Low levels of the tanh-regularized Coulomb potential in four dimensions, bounded by tangent power laws

In the continuum in four dimensions, H = −½∇² + V(r) in atomic units, with V(r) = −tanh(0.1r)/r. A level (n,ℓ) has n radial nodes and angular momentum ℓ. Bound (0,0), (0,1), (1,0), (0,2), (0,3), (2,0), (2,1), (1,3) and (3,0), with errors relative to each level's binding energy.

Bounds are rounded outwards (lower ones down, upper ones up). Errors and gaps come from the printed numbers.

Here V′ = tanh(0.1r)/r² − (0.1 − 0.1 tanh²(0.1r))/r is positive, and V″ = 0.2/r² − 0.2 tanh²(0.1r)/r² − 0.02 tanh³(0.1r)/r + (0.02/r − 2/r³) tanh(0.1r). If V is a convex function of h(r), each tangent c + a h lies below V and bounds every level from below, by min–max. Concavity gives upper bounds. Any contact radius t is valid. The tables round the best t, and give the tangent's a and c, the level in the potential a h, and the bound that results. Errors are measured from the middle of the node count's intervals, in the last table.

For h = −1/r, rV″ + 2V′ = 0.02(1 − tanh²(0.1r)) tanh(0.1r) is positive, so V is convex in h. Then a = −0.1t + tanh(0.1t) + 0.1t tanh²(0.1t) and c = 0.1(tanh²(0.1t) − 1). The Coulomb levels give E ≥ c − 0.5a²/N², with N = n + ℓ + 1.5. This is best where t³V′ = t(−0.1t + tanh(0.1t) + 0.1t tanh²(0.1t)) equals N².
level | N | t | a | c | level of a h | lower | error
(0,0) | 1.5 | 8.7 | 0.25935 | −0.05081 | −0.01495 | −0.0658 | 12%
(0,1) | 2.5 | 12.5 | 0.4978 | −0.02804 | −0.01982 | −0.0479 | 9.7%
(1,0) | 2.5 | 12.5 | 0.4978 | −0.02804 | −0.01982 | −0.0479 | 35%
(0,2) | 3.5 | 17 | 0.7229 | −0.01250 | −0.02133 | −0.0339 | 7.4%
(0,3) | 4.5 | 23 | 0.88945 | −0.003941 | −0.019534 | −0.02348 | 4.2%
(2,0) | 3.5 | 17 | 0.7229 | −0.01250 | −0.02133 | −0.0339 | 49%
(2,1) | 4.5 | 23 | 0.88945 | −0.00394 | −0.01953 | −0.0235 | 31%
(1,3) | 5.5 | 31 | 0.9709 | −0.00081 | −0.01558 | −0.0164 | 7.4%
(3,0) | 4.5 | 23 | 0.88945 | −0.00394 | −0.01953 | −0.0235 | 50%

For h = r², rV″ − V′ = 0.3/r − 0.3 tanh²(0.1r)/r − 0.02 tanh³(0.1r) + (0.02 − 3/r²) tanh(0.1r) is negative, so V is concave in h. Then a = 0.05(−1 + 10 tanh(0.1t)/t + tanh²(0.1t))/t² and c = 0.05(1 − 30 tanh(0.1t)/t − tanh²(0.1t)). The oscillator gives E ≤ c + M√(0.5a), with M = 4n + 2ℓ + 4. This is best where t³V′ = t(−0.1t + tanh(0.1t) + 0.1t tanh²(0.1t)) equals 0.25M².
level | M | t | a | c | level of a h | upper | error
(0,0) | 4 | 10.6 | 0.0001595 | −0.09204 | 0.03572 | −0.0563 | 4.6%
(0,1) | 6 | 14.6 | 0.00009866 | −0.08251 | 0.04214 | −0.0403 | 7.7%
(1,0) | 8 | 19.7 | 0.00005326 | −0.06949 | 0.04128 | −0.0282 | 21%
(0,2) | 8 | 19.7 | 0.00005326 | −0.06949 | 0.04128 | −0.0282 | 11%
(0,3) | 10 | 27 | 0.00002395 | −0.05416 | 0.03460 | −0.0195 | 13%
(2,0) | 12 | 36 | 0.00001059 | −0.04146 | 0.02761 | −0.0138 | 39%
(2,1) | 14 | 49 | 4.245×10⁻⁶ | −0.03060 | 0.02040 | −0.0102 | 43%
(1,3) | 14 | 49 | 4.245×10⁻⁶ | −0.03060 | 0.02040 | −0.0102 | 33%
(3,0) | 16 | 64 | 1.907×10⁻⁶ | −0.02344 | 0.01562 | −0.0078 | 50%

A validated node count gives the true levels. They are shown with the gap between the best bounds above, the uncertified mean radius, and the local power 1 + rV″/V′ there:
level | E between | envelope gap | ⟨r⟩ | power
(0,0) | −0.05900 and −0.05899 | 16% | 10.5 | 0.79
(0,1) | −0.04366 and −0.04365 | 17% | 14.8 | 0.19
(1,0) | −0.03555 and −0.03554 | 55% | 19.5 | −0.30
(0,2) | −0.03158 and −0.03157 | 18% | 19.7 | −0.31
(0,3) | −0.022527 and −0.022526 | 18% | 26.2 | −0.70
(2,0) | −0.02278 and −0.02277 | 88% | 31.6 | −0.85
(2,1) | −0.01798 and −0.01797 | 74% | 39.4 | −0.95
(1,3) | −0.01527 and −0.01526 | 41% | 41.7 | −0.97
(3,0) | −0.01563 and −0.01562 | 100% | 46.8 | −0.98

Of the eight steps between these levels in order of energy, the envelopes prove (0,0) < (0,1).